Order of two Bloch levels at T in an orthorhombic lattice with space group Pnnm

A particle in the infinite continuum has H = −∇² + V, with

V = 0.4 C₁ + 0.3 C₂ − 0.2 C₃
C₁ = cos x cos z
C₂ = cos x cos y
C₃ = sin x sin y cos z

The coordinates are the phases bᵢ·r of the cell's reciprocal basis, so ∇² = ∂x² + 1.5∂y² + 0.5∂z², with energies in units of ħ²b₁²/2m. Reciprocal vectors G = (h, j, l) have integer entries, and |G|² = h² + 1.5j² + 0.5l².

At Bloch vector k = (0, 1/2, 1/2), sector A is even under (x, y, z) → (−x, −y, z) and (−x, −y, −z). Sector B is odd under (−x + π, y + π, z + π) and (−x, −y, −z). Bound their lowest levels, E_A and E_B, and Δ = E_B − E_A.

Bounds are rounded outwards (lower ones down, upper ones up), and each term in a sum's upper bound is rounded up. Percentages, and bounds on Δ for this V, come from the printed numbers.

Term by term V ≥ −(0.4×1 + 0.3×1 + 0.2×1) = −0.9, and subdividing the cell proves V ≥ v = −0.701.

Sector A has symmetrized waves of kinetic energy 0.5, 1.5, 1.5, …, of which nine are needed.

function | kinetic energy t | mean square
f₁ = cos(y/2) cos(z/2) | 0.5 | 1/4
f₂ = cos(x + y/2) cos(z/2) | 1.5 | 1/4
f₃ = cos(x − y/2) cos(z/2) | 1.5 | 1/4
f₄ = cos(x + y/2) cos(3z/2) | 2.5 | 1/4
f₅ = cos(x − y/2) cos(3z/2) | 2.5 | 1/4
f₆ = cos(x + 3y/2) cos(z/2) | 4.5 | 1/4
f₇ = cos(x − 3y/2) cos(z/2) | 4.5 | 1/4
f₈ = cos(x + 3y/2) cos(3z/2) | 5.5 | 1/4
f₉ = cos(x − 3y/2) cos(3z/2) | 5.5 | 1/4

C₁f₁ = (1/4) f₂ + (1/4) f₃ + (1/4) f₄ + (1/4) f₅
C₂f₁ = (1/4) f₂ + (1/4) f₃ + (1/4) f₆ + (1/4) f₇
C₃f₁ = −(1/8) f₂ + (1/8) f₃ − (1/8) f₄ + (1/8) f₅ − (1/8) f₆ + (1/8) f₇ − (1/8) f₈ + (1/8) f₉
Vf₁ = 0.2 f₂ + 0.15 f₃ + 0.125 f₄ + 0.075 f₅ + 0.1 f₆ + 0.05 f₇ + 0.025 f₈ − 0.025 f₉

So f₁ has energy θ = 0.5, and squared couplings (after normalization) w₂ = 0.2² = 0.04, w₃ = 0.15² = 0.0225, w₄ = 0.125² = 0.015625, w₅ = 0.075² = 0.005625, w₆ = 0.1² = 0.01, w₇ = 0.05² = 0.0025, w₈ = 0.025² = 0.000625 and w₉ = 0.025² = 0.000625. Orthogonal to f₁, H ≥ t + v ≥ 1.5 − 0.701 = 0.799. By the Schur complement, any E below 0.799 with Σ w/(t + v − E) ≤ θ − E is a lower bound. At E = 0.34 the sum is 0.0625/0.459 + 0.02125/1.459 + 0.0125/3.459 + 0.00125/4.459 ≤ 0.137 + 0.015 + 0.004 + 0.001 = 0.157, and θ − E = 0.16, so E_A ≥ 0.34. Temple's inequality, with variance Σw = 0.0975 and the second level at least 0.799, gives 0.5 − 0.0975/0.299 ≥ 0.17. V averages 0 in f₂, so f₁ + u f₂ has energy (0.5 + 0.4 u + 1.5 u²)/(1 + u²), and u = −0.19 gives E_A ≤ 0.47.

Sector B starts at t = 0.5, 1.5, 1.5, …, of which eight are needed.

function | t | mean square
g₁ = sin(y/2 + z/2) | 0.5 | 1/2
g₂ = sin x cos(y/2 + z/2) | 1.5 | 1/4
g₃ = cos x sin(y/2 − z/2) | 1.5 | 1/4
g₄ = cos x sin(y/2 + 3z/2) | 2.5 | 1/4
g₅ = sin x cos(y/2 − 3z/2) | 2.5 | 1/4
g₆ = cos x sin(3y/2 + z/2) | 4.5 | 1/4
g₇ = sin x cos(3y/2 − z/2) | 4.5 | 1/4
g₈ = sin x cos(3y/2 + 3z/2) | 5.5 | 1/4

C₁g₁ = (1/2) g₃ + (1/2) g₄
C₂g₁ = −(1/2) g₃ + (1/2) g₆
C₃g₁ = (1/4) g₂ + (1/4) g₅ − (1/4) g₇ − (1/4) g₈
Vg₁ = −0.05 g₂ + 0.05 g₃ + 0.2 g₄ − 0.05 g₅ + 0.15 g₆ + 0.05 g₇ + 0.05 g₈

Here θ = 0.5, and w₂ = 0.05²/2 = 0.00125, w₃ = 0.05²/2 = 0.00125, w₄ = 0.2²/2 = 0.02, w₅ = 0.05²/2 = 0.00125, w₆ = 0.15²/2 = 0.01125, w₇ = 0.05²/2 = 0.00125 and w₈ = 0.05²/2 = 0.00125. E must stay below 1.5 − 0.701 = 0.799. At E = 0.472 the sum is 0.0025/0.327 + 0.02125/1.327 + 0.0125/3.327 + 0.00125/4.327 ≤ 0.0077 + 0.0161 + 0.0038 + 0.0003 = 0.0279, and θ − E = 0.028, so E_B ≥ 0.472. Temple's inequality, with variance Σw = 0.0375, gives 0.5 − 0.0375/0.299 ≥ 0.374. V averages 0 in g₄, so g₁ + u g₄ has energy (0.5 + 0.2 u + 1.25 u²)/(1 + 0.5 u²), and u = −0.1 gives E_B ≤ 0.491.

So far 0.002 ≤ Δ ≤ 0.151, which already puts A lower. Now let P project on a sector's n functions of least kinetic energy, listed above or not. Ritz's upper bound ignores the rest. Schur's lower bound keeps the couplings to them, but lowers V to −0.701 among them. Aronszajn's lowers W = V + 0.701 ≥ 0 to WP(PWP)⁻¹PW, and also bounds the second level, which Temple's inequality needs.

sector | n | Ritz (upper) | Schur | Aronszajn | Temple | (upper − best lower)/splitting | time
A | 1 | 0.50 | 0.34 | 0.36 | 0.17 | 241% | 5 ms
A | 4 | 0.440 | 0.419 | 0.420 | 0.399 | 34% | 5 ms
A | 15 | 0.42595 | 0.42536 | 0.42537 | 0.42300 | 1.0% | 6 ms
A | 35 | 0.4254404 | 0.4254381 | 0.4254381 | 0.4254148 | 0.0040% | 8 ms
A | 77 | 0.42543827 | 0.42543824 | 0.42543824 | 0.42543798 | 5.2×10⁻⁵% | 19 ms
B | 1 | 0.500 | 0.472 | 0.473 | 0.374 | 47% | 5 ms
B | 4 | 0.498 | 0.477 | 0.478 | 0.455 | 34% | 5 ms
B | 15 | 0.48374 | 0.48341 | 0.48341 | 0.48205 | 0.57% | 6 ms
B | 35 | 0.4834635 | 0.4834619 | 0.4834619 | 0.4834444 | 0.0028% | 9 ms
B | 77 | 0.48346209 | 0.48346207 | 0.48346207 | 0.48346200 | 3.4×10⁻⁵% | 19 ms

Hence 0.05802380 ≤ Δ ≤ 0.05802385, and A is lower. Among all the levels at this k (uncertified), E_A is shared by bands 1 and 2 and E_B is shared by bands 3 and 4.

First-order perturbation theory gives Δ = 0, missing the splitting. Second order gives 0.5 − 0.0625/1 − 0.02125/2 − 0.0125/4 − 0.00125/5 ≈ 0.423500 for A, which is provably too low, by about 3.3% of |Δ|. For B it gives 0.5 − 0.0025/1 − 0.02125/2 − 0.0125/4 − 0.00125/5 ≈ 0.483500, which is provably too high, by about 0.065% of |Δ|.

By Hellmann–Feynman, ⟨C⟩ is a level's slope in that term's amplitude. Every term has mean 0 in f₁ and g₁. The means in the converged states are uncertified, and the last column is proved.

term | mean in state A | in state B | Δ without the term
C₁ | −0.22 | −0.07 | [−0.000001, 0.000001]
C₂ | −0.18 | 0.01 | [−0.000001, 0.000001]
C₃ | 0.02 | 0.02 | [0.0581, 0.0582]